Adsorption–desorption dynamics of a lattice gas with excluded distances

Each site of an infinite chain is empty (0) or holds a particle (1). There may be no pair of particles at distance 3. A configuration's weight has a factor 1/3 for each particle and 1/2 for each pair of particles at distance 1. A particle leaves at rate 1, and an empty site fills at the rate new weight/old weight. Bound the generator's gap Δ in equilibrium.

All bounds are rounded outwards (lower ones down, upper ones up), and the certificate's g − Σa is rounded down. The percentage width comes from the printed bounds, as does the percentage after “at least”, which is rounded down.

Minus the generator is H = Σhᵢ, where hᵢ flips site i (the dot), and is a projector times the sum g of its two rates:
context | 0 → 1 | 1 → 0 | g
000·000 000·010 010·000 010·010 | 1/3 | 1 | 4/3
000·100 000·110 001·000 011·000 | 1/6 | 1 | 7/6
001·100 | 1/12 | 1 | 13/12
Elsewhere its value is forced.
The moves connect all fillings of 4 or more sites, so only constants are invariant.

Path coupling gives Δ ≥ κ if a one-site difference between two copies always heals faster, by κ, than it spreads. It spreads to a neighbour at the difference of that neighbour's two flip rates. The worst contexts, one for each net rate:
context | healing rate | spreading rates at offsets −3,−2,−1,1,2,3 | net
000000·000101 | 4/3 | 1/3, 0, 1/6, 0, 0, 0 | 5/6
000000·010000 | 4/3 | 1/3, 0, 0, 1/12, 0, 1/6 | 3/4
000000·000001 | 4/3 | 1/3, 0, 1/6, 1/6, 0, 0 | 2/3
000001·100000 | 13/12 | 1/3, 0, 0, 0, 0, 1/3 | 5/12
000000·000000 | 4/3 | 1/3, 0, 1/6, 1/6, 0, 1/3 | 1/3
So Δ ≥ 1/3. Taking each rate at its worst over all contexts, as Dobrushin does, leaves only 13/12 − 1/3 − 0 − 1/6 − 1/6 − 0 − 1/3 = 1/12.

On 2 free sites (in parentheses) between fixed ones, the nonzero blocks of H are
000(00,01,10,11)000: [[4,−2,−2,0], [−6,7,0,−1], [−6,0,7,−1], [0,−6,−6,12]]/6, characteristic polynomial x(6x − 7)(18x² − 69x + 62), eigenvalues 0, 7/6, (23 − √33)/12, (23 + √33)/12
000(00,10)001 (and 11 more with this spectrum): [[1,−1], [−3,3]]/3, eigenvalues 0, 4/3
000(00,01,10,11)100 (and 1 more with this spectrum): [[6,−2,−4,0], [−12,14,0,−2], [−12,0,13,−1], [0,−12,−12,24]]/12, characteristic polynomial x(144x³ − 684x² + 1028x − 495), eigenvalues 0, 1.10, 1.37, 2.28
000(00,01)110 (and 5 more with this spectrum): [[1,−1], [−6,6]]/6, eigenvalues 0, 7/6

On 3 free sites, the slowest blocks of H are
000(000,001,010,011,100,101,110,111)000: [[12,−4,−4,0,−4,0,0,0], [−12,18,0,−2,0,−4,0,0], [−12,0,16,−2,0,0,−2,0], [0,−12,−12,26,0,0,0,−2], [−12,0,0,0,18,−4,−2,0], [0,−12,0,0,−12,25,0,−1], [0,0,−12,0,−12,0,26,−2], [0,0,0,−12,0,−12,−12,36]]/12, eigenvalues 0, 1.11, (11 − √10)/6, 1.47, 2.31, …
000(000,010,100,110)001 (and 1 more with this spectrum): [[4,−2,−2,0], [−6,7,0,−1], [−6,0,7,−1], [0,−6,−6,12]]/6, characteristic polynomial x(6x − 7)(18x² − 69x + 62), eigenvalues 0, 7/6, (23 − √33)/12, (23 + √33)/12
000(000,001,010,011)100 (and 3 more with this spectrum): [[6,−2,−4,0], [−12,14,0,−2], [−12,0,13,−1], [0,−12,−12,24]]/12, characteristic polynomial x(144x³ − 684x² + 1028x − 495), eigenvalues 0, 1.10, 1.37, 2.28
000(000,001)110 (and 11 more with this spectrum): [[1,−1], [−6,6]]/6, eigenvalues 0, 7/6

A short certificate, checked exactly, is M = 0.5{h₁,h₂} + 0.5{h₃,h₄} + 0.5{h₁,h₃} + 0.5{h₂,h₄} + {h₁,h₄} + ΣᵢΣ_P aᵢ(P) g(P) Pᵢ ≥ 0, where h = Σg(P) P, with one projector P for each context:
context | g | a₁, a₂, a₃, a₄ | g − Σa
000·000 | 4/3 | 0.4, 0.01, 0.01, 0.43 | 0.483
000·010 | 4/3 | 0.2, 0.2, 0.02, 0.43 | 0.483
000·100 | 7/6 | 0.35, 0, 0.1, 0.23 | 0.486
000·110 | 7/6 | 0.55, −0.1, 0, 0.23 | 0.486
001·000 | 7/6 | 0.2, 0.1, 0.02, 0.36 | 0.486
001·100 | 13/12 | 0.2, 0.1, 0.1, 0.2 | 0.483
010·000 | 4/3 | 0.35, 0.02, 0.25, 0.23 | 0.483
010·010 | 4/3 | 0.2, 0.2, 0.2, 0.25 | 0.483
011·000 | 7/6 | 0.2, 0, −0.1, 0.58 | 0.486
The anticommutators have total weight 1 at each distance up to 3, as in H², and farther terms commute and have products ≥ 0. So the translates of M add up to at most H² − 0.483H, and Δ ≥ 0.483.

The transfer matrix on 000, 001, 010, 011, 100, 101, 110, 111 is [[6,2,0,0,0,0,0,0], [0,0,6,1,0,0,0,0], [0,0,0,0,6,2,0,0], [0,0,0,0,0,0,6,1], [6,0,0,0,0,0,0,0], [0,0,6,0,0,0,0,0], [0,0,0,0,6,0,0,0], [0,0,0,0,0,0,6,0]]/6. From 324x⁸ − 324x⁷ − 108x⁶ + 108x⁵ − 108x⁴ − 18x³ − 3x² + 6x + 1 = 0 its top eigenvalue is 1.246, with left vector (1, 0.2676, 0.2736, 0.03580, 0.2457, 0.07320, 0.03258, 0.004790) and right (1, 0.7372, 0.8207, 0.5865, 0.8027, 0.6588, 0.6444, 0.5173). Unrounded, these give P(0000) = 0.4690, P(0001) = 0.1152, P(0010) = 0.1030, P(0011) = 0.0123, P(0100) = 0.1030, P(0101) = 0.0282, P(0110) = 0.0108, P(0111) = 0.0014, P(1000) = 0.1152, P(1010) = 0.0282, P(1100) = 0.0123, P(1110) = 0.0014.

Upper bounds. A test function Σₓe^(ikx)uₓ gives Δ ≤ f/S, its Dirichlet form over its variance, per site. Below, [w] is 1 where the string w occurs and 0 elsewhere. For u = [0] at k = π, f sums probability × rate × |change|² over one direction of each move that contributes: (1→0) 0.157 × 1 × 1. S is the Fourier sum of the covariances at all distances, and both come from unrounded values. The best few distinct bounds from each length of string, with k the best multiple of π/2 or π/3 for each u:
u | mean | covariance at distance 0, 1, … | k | S | f | Δ ≤
[0] | 0.843 | 0.132, −0.0110, 0.00493 | π | 0.241 | 0.157 | 0.652
[00] | 0.699 | 0.210, 0.0950, −0.0203 | π/3 | 0.425 | 0.418 | 0.984
[01] | 0.143 | 0.123, −0.0206, 0.00760 | π | 0.252 | 0.182 | 0.723
[000] | 0.584 | 0.243, 0.128, 0.0352 | π | 0.12716 | 0.11144 | 0.877
[010] | 0.131 | 0.114, −0.0172, 0.0110 | π | 0.2388 | 0.1586 | 0.665
[0010] | 0.103 | 0.0924, −0.0106, −0.0106, −0.0106 | π | 0.125 | 0.110 | 0.880
Optimizing u on 4, 5, 6, 7, 9 sites (4, 6, 9, 18, 50 parameters, 0.09 s) gives Δ ≤ 0.6477, 0.6450, 0.6450, 0.6414, 0.6414 at k = π.

Lower bounds. Let εₘ be the least nonzero level of m consecutive terms with the worst fixed boundary. Terms more than 3 apart commute, so their products are ≥ 0, and ‖h‖ ≤ 4/3. Squaring the block and adding its translates, as Knabe did, then gives Δ ≥ (mεₘ − 3² × 4/3)/(m − 3), which no length below makes positive. More flexibly, a semidefinite program makes Σᵢⱼhᵢhⱼ/(m − |i − j|) − γΣhᵢ/m + Y⊗1 − 1⊗Y ≥ 0 on the block, where Y acts on the excited states of m − 1 terms, within each class of strings that they connect. Over all translates Y cancels and only distant products are missing, so H² ≥ γH and Δ ≥ γ.
m | largest matrix | εₘ ≥ | that boundary | unknowns in Y | γ | seconds
4 | 12 | 0.9435 | 000…000 | 109 | 0.523 | 0.2
5 | 18 | 0.8712 | 000…000 | 341 | 0.553 | 0.3
6 | 27 | 0.8320 | 000…000 | 974 | 0.565 | 0.8
7 | 45 | 0.7981 | 000…000 | 2660 | 0.6351 | 5
8 | 75 | 0.7724 | 000…000 | 7198 | 0.6385 | 74
9 | 125 | 0.7543 | 000…000 | – | not run | 0.1

What mattered at m = 6. Each version of that inequality is limited by a worst block state (uncertified), whose products at distance 0, 1, … add up to about the best γ, in units of its energy.
version | % of its energy in the leading contexts | products by distance | γ
Y = 0 | 000·000: 63, 000·010: 9, 010·000: 9, 000·100: 8, the rest: 11 | 1.302, −0.230, 0.012, −0.573, 0.005, ≈0 | 0.516
no products beyond distance 3 | 000·000: 57, 000·010: 10, 010·000: 10, 000·100: 9, the rest: 14 | 1.298, −0.196, 0.009, −0.568 | 0.543
full | 000·000: 58, 000·010: 11, 010·000: 11, 000·100: 8, the rest: 12 | 1.303, −0.183, 0.008, −0.564, 0.001, 0.0002 | 0.565

So 0.6385 ≤ Δ ≤ 0.6414, a width of 0.45% of the upper bound. The level ε₉ exceeds Δ by at least 17%.